Two atoms in a one-dimensional trap with a point barrier

Atoms A and B of masses 3 and 1 move on a continuous line, each in a harmonic trap with ħ = ω = 1, at whose centre sits a fixed point barrier C. Pairs repel by gδ(x − x′), with g(AB) = 2, g(AC) = 0.5 and g(BC) = 1. E is the second level of even parity.

Bounds are rounded outwards (lower ones down, upper ones up). Gaps come from the printed numbers.

In mass-scaled coordinates this is a plane oscillator, where a pair of reduced mass μ makes a δ line of strength γ = g√μ: 2√(3/4) = 1.7321 for AB, 0.5√3 = 0.86603 for AC and 1√1 = 1.0000 for BC. Each ordering fills a wedge of angle φ, with cos²φ = (3/4) × 3/3² = 1/4 (60.00°) for BAC, cos²φ = (3/4) × 1/1² = 3/4 (30.00°) for ABC and φ = 90° for ACB. Free levels are 1, 3, 3, 3, 5, 5, 5, 5, …, and hard cores on all three pairs give 1 + 180°/60.00° in BAC, so 3 ≤ E ≤ 4.

In the free states with (2, 0), (1, 1) and (0, 2) quanta along and across AB, √π V = 1.7321 × [[1, 0, 0], [0, 0, 0], [0, 0, 1/2]] + 0.86603 × [[11/32, −0.0765, 9/32], [−0.0765, 9/16, 0.3827], [9/32, 0.3827, 19/32]] + 1.0000 × [[19/32, −0.3827, 9/32], [−0.3827, 9/16, 0.0765], [9/32, 0.0765, 11/32]] ≈ [[2.624, −0.449, 0.525], [−0.449, 1.050, 0.408], [0.525, 0.408, 1.724]], with eigenvalues 0.650, 1.848 and 2.900, so first order estimates 3 + 0.650/√π = 3.367.

Weinstein weakens each line by letting it act on only n Hermite modes. With G their free resolvent, each negative eigenvalue of 1/γ + G(ε) is a level lifted above ε. Take ε = 3.05 and the mode exp(−x²/2), which leaves 2.55 for the motion across. On one line G = Γ(−1.025)/2Γ(−0.525) = −5.5767. Between lines √π G = Σⱼ C(2j, j) 4⁻ʲ cos²ʲφ/(2j + 1 − ε):
AB and AC: −1/2.05 − (1/8)/0.05 + (3/128)/1.95 + (5/1024)/3.95 + 0.00107/5.95 + …, so the whole series gives G = −1.6781
AB and BC: −1/2.05 − (3/8)/0.05 + (27/128)/1.95 + (135/1024)/3.95 + 0.0865/5.95 + …, so G = −4.4086
AC and BC: −1/2.05, so G = −0.2752.
On AB, AC and BC, 1/γ + G = [[0.5774 − 5.5767, −1.6781, −4.4086], [−1.6781, 1.1547 − 5.5767, −0.2752], [−4.4086, −0.2752, 1.0000 − 5.5767]], with eigenvalues −9.59, −4.26 and −0.148. Of four free levels under 3.05, one can stay, so E ≥ 3.05. At 3.1, [[−2.168, −0.966, −2.284], [−0.966, −1.590, −0.269], [−2.284, −0.269, −1.745]] lifts two of four, too few.

Rayleigh–Ritz with polynomials in each wedge's polar coordinates gives upper bounds. Gaps are relative to the shift from 3, about 0.276.
n | trial functions | lower | upper | gap | time
1 | 7 | 3.05 | 3.98 | 337% | 0.11 s
2 | 19 | 3.275 | 3.292 | 6.2% | 0.13 s
4 | 61 | 3.27636 | 3.27652 | 0.058% | 0.18 s
8 | 127 | 3.276458 | 3.276492 | 0.012% | 0.30 s
16 | 271 | 3.276481 | 3.276492 | 0.0040% | 0.70 s
32 | 433 | 3.2764879 | 3.2764914 | 0.0013% | 2.1 s
So 3.2764879 ≤ E ≤ 3.2764914. Eight modes give 3.000 without AB (whose trial ⟨V⟩ is 0.108), 3.161 without AC (whose trial ⟨V⟩ is 0.086) and 3.214 without BC (whose trial ⟨V⟩ is 0.021).

The same methods enclose the other low levels of this symmetry.
level | free | bounds (lower at n = 8) | all cores hard
lowest | 1 | [2.10940, 2.11025] | 1 + 180°/90.00° ≈ 3.000 in ACB
third | 3 | [3.85303, 3.85350] | 3 + 180°/90.00° ≈ 5.000 in ACB
fourth | 3 | [4.0049, 4.0065] | 1 + 360°/90.00° ≈ 5.000 in ACB
fifth | 5 | [5.234280, 5.234324] | 3 + 180°/60.00° ≈ 6.000 in BAC
sixth | 5 | [5.299384, 5.299431] | 1 + 360°/60.00° ≈ 7.000 in BAC

Scaling all couplings:
g(AB), g(AC), g(BC) | lower at n = 16 | upper
0.2, 0.05, 0.1 | 3.0353623 | 3.0353624
1, 0.25, 0.5 | 3.1563255 | 3.1563280
4, 1, 2 | 3.452244 | 3.452268
20, 5, 10 | 3.8419795 | 3.8419871